Ground-state bootstrap of a Kerr oscillator with one- and four-photon driving

A bosonic mode a has, with no cut-off on the number of quanta,
  H = a†²a² − 2a†a + 2(a† + a) − 0.1(a†⁴ + a⁴).
Bound its lowest eigenvalue E₀ on both sides.

Bounds, including derived ones, are rounded outwards (lower ones down, upper ones up). Widths and growth factors come from the printed numbers, and keep two significant digits.

Means are taken in a ground state, averaged over complex conjugation, so they are real. The equation of motion is
  [a, H] = −0.4a†³ + 2a†a² − 2a + 2
For y(m, n) = ⟨a†ᵐaⁿ⟩, stationarity is the recursion
  0.4n y(m + 3, n − 1) + 2(m − n) y(m + 1, n + 1) − 0.4m y(m − 1, n + 3) + 0.6n(n − 1) y(m + 2, n − 2) + (m − n)(m + n − 3) y(m, n) − 0.6m(m − 1) y(m − 2, n + 2) − 2n y(m, n − 1) + 2m y(m − 1, n) + 0.4n(n − 2)(n − 1) y(m + 1, n − 3) − 0.4m(m − 2)(m − 1) y(m − 3, n + 1) + 0.1n(n − 3)(n − 2)(n − 1) y(m, n − 4) − 0.1m(m − 3)(m − 2)(m − 1) y(m − 4, n) = 0
Some of its first cases, as ⟨[O, H]⟩ = 0, are
  O = a: −0.4⟨a³⟩ + 2⟨a†a²⟩ − 2⟨a⟩ + 2 = 0
  O = a²: 3.2⟨a†a³⟩ − 3.2⟨a²⟩ + 4⟨a⟩ = 0
  O = a†a²: 0.4⟨a⁵⟩ − 0.8⟨a†a⁴⟩ + 2⟨a†²a³⟩ − 1.2⟨a³⟩ − 2⟨a²⟩ + 4⟨a†a⟩ = 0
  O = a³: 6⟨a†a⁴⟩ − 1.2⟨a†²a³⟩ − 3.6⟨a†a²⟩ + 6⟨a²⟩ − 2.4⟨a⟩ = 0
No operator lowers the ground energy, so ⟨O†[H, O]⟩ ≥ 0:
  O = a: 0.4⟨a⁴⟩ − 2⟨a†²a²⟩ + 2⟨a†a⟩ − 2⟨a⟩ ≥ 0
  O = a†: −0.4⟨a⁴⟩ + 2⟨a†²a²⟩ + 2⟨a†a⟩ + 2⟨a⟩ − 2 ≥ 0
  O = a†a: 1.6⟨a⁴⟩ − 2⟨a⟩ ≥ 0
  O = a²: 0.8⟨a†a⁵⟩ − 4⟨a†³a³⟩ + 1.2⟨a⁴⟩ + 2⟨a†²a²⟩ − 4⟨a†a²⟩ ≥ 0
  O = a†²: −0.8⟨a†a⁵⟩ + 4⟨a†³a³⟩ − 2.8⟨a⁴⟩ + 22⟨a†²a²⟩ + 4⟨a†a²⟩ + 16⟨a†a⟩ + 8⟨a⟩ − 4 ≥ 0

For a short certificate, H equals −7.05 + v†Gv, where the positive pivots of G's Gaussian elimination show that it is a sum of squares:
  v = (a², a†a, a†², a, a†, 1), G = [0.31489, 0.1999, −0.1, 0.3765, −0.02787, −0.301; 0.1999, 0.6146, −0.1999, −0.28218, −0.1389, −1.976; −0.1, −0.1999, 0.07051, 0.02787, 0.04458, 0.5988; 0.3765, −0.28218, 0.02787, 1.01591, 0.102, 1.565; −0.02787, −0.1389, 0.04458, 0.102, 0.03945, 0.48474; −0.301, −1.976, 0.5988, 1.565, 0.48474, 6.86953], pivots ≈ 0.31, 0.49, 5.9×10⁻⁴, 0.0042, 0.0011, 0.012
So E₀ ≥ −7.05.

By themselves, squares O†O with O above degree 2 add nothing, since their leading terms can't cancel. They count in the rows that impose both ⟨O†O⟩ ≥ 0 and ⟨O†[H, O]⟩ ≥ 0. The table has the least and greatest ⟨H⟩ that the constraints allow, for all O up to a degree, from exactly checked semidefinite duals. The width between them is relative to 0.461, the best upper bound's gain over the best coherent state, whose energy is about −6.469.

constraints | free moments | lower | upper | width | seconds
squares only | 8 | −7.035 | none | — | 0.009
both, degree 2 | 9 | −7.035 | −0.869 | 13 | 0.02
both, degree 3 | 12 | −6.9347 | −6.619 | 0.68 | 0.04
both, degree 4 | 15 | −6.9299571 | −6.9299467 | 2.3×10⁻⁵ | 0.06
both, degree 5 | 18 | −6.929955837 | −6.929955836 | 2.2×10⁻⁹ | 0.1

A trial state with 70 oscillator states gives E₀ ≤ −6.929955836. With constraints left out at degree 4, each bound's distance from the opposite end of the best interval, [−6.929955837, −6.929955836], grows by the factor in brackets:

restriction | lower | upper
O above degree 2 only annihilates | −6.971 (×32000) | −5.601 (×1.5×10⁵)
O above degree 2 has at most one creation operator | −6.971 (×32000) | −5.998 (×1.0×10⁵)
⟨O†[H, O]⟩ ≥ 0 only to degree 3, stationarity kept | −6.9299606 (×3.8) | −6.92985 (×12)
⟨O†O⟩ only to degree 3 | −6.9333 (×2600) | −6.886 (×4800)

With ⟨H⟩ at most the trial state's energy, the constraints bound other means, beside uncertified values.

mean of | certified at degree 4 | an optimum with squares only
a†a | [2.22692, 2.22694] | 2.27
a†²a² | [3.93131, 3.93132] | 3.82
a† + a | [−2.86052, −2.86051] | −2.75
a†² + a² | [3.54250, 3.54252] | 3.03

The best coherent state, rounded to a = −1.5, gives E₀ ≤ −6.450. On the Fock states |0⟩, |1⟩, |2⟩, |3⟩, |4⟩,
  H = [0, 2, 0, 0, −0.2√6; 2, −2, 2√2, 0, 0; 0, 2√2, −2, 2√3, 0; 0, 0, 2√3, 0, 4; −0.2√6, 0, 0, 4, 4],
and the vector (0.25, −0.74, 1, −0.7, 0.28) gives E₀ ≤ −6.51. The ratio ⟨a†²a²⟩/⟨a†a⟩² is in [0.7927, 0.7928], so the number distribution is narrower than Poisson's. The variance of a + a† is in [0.8137, 0.8139], below the vacuum's 1.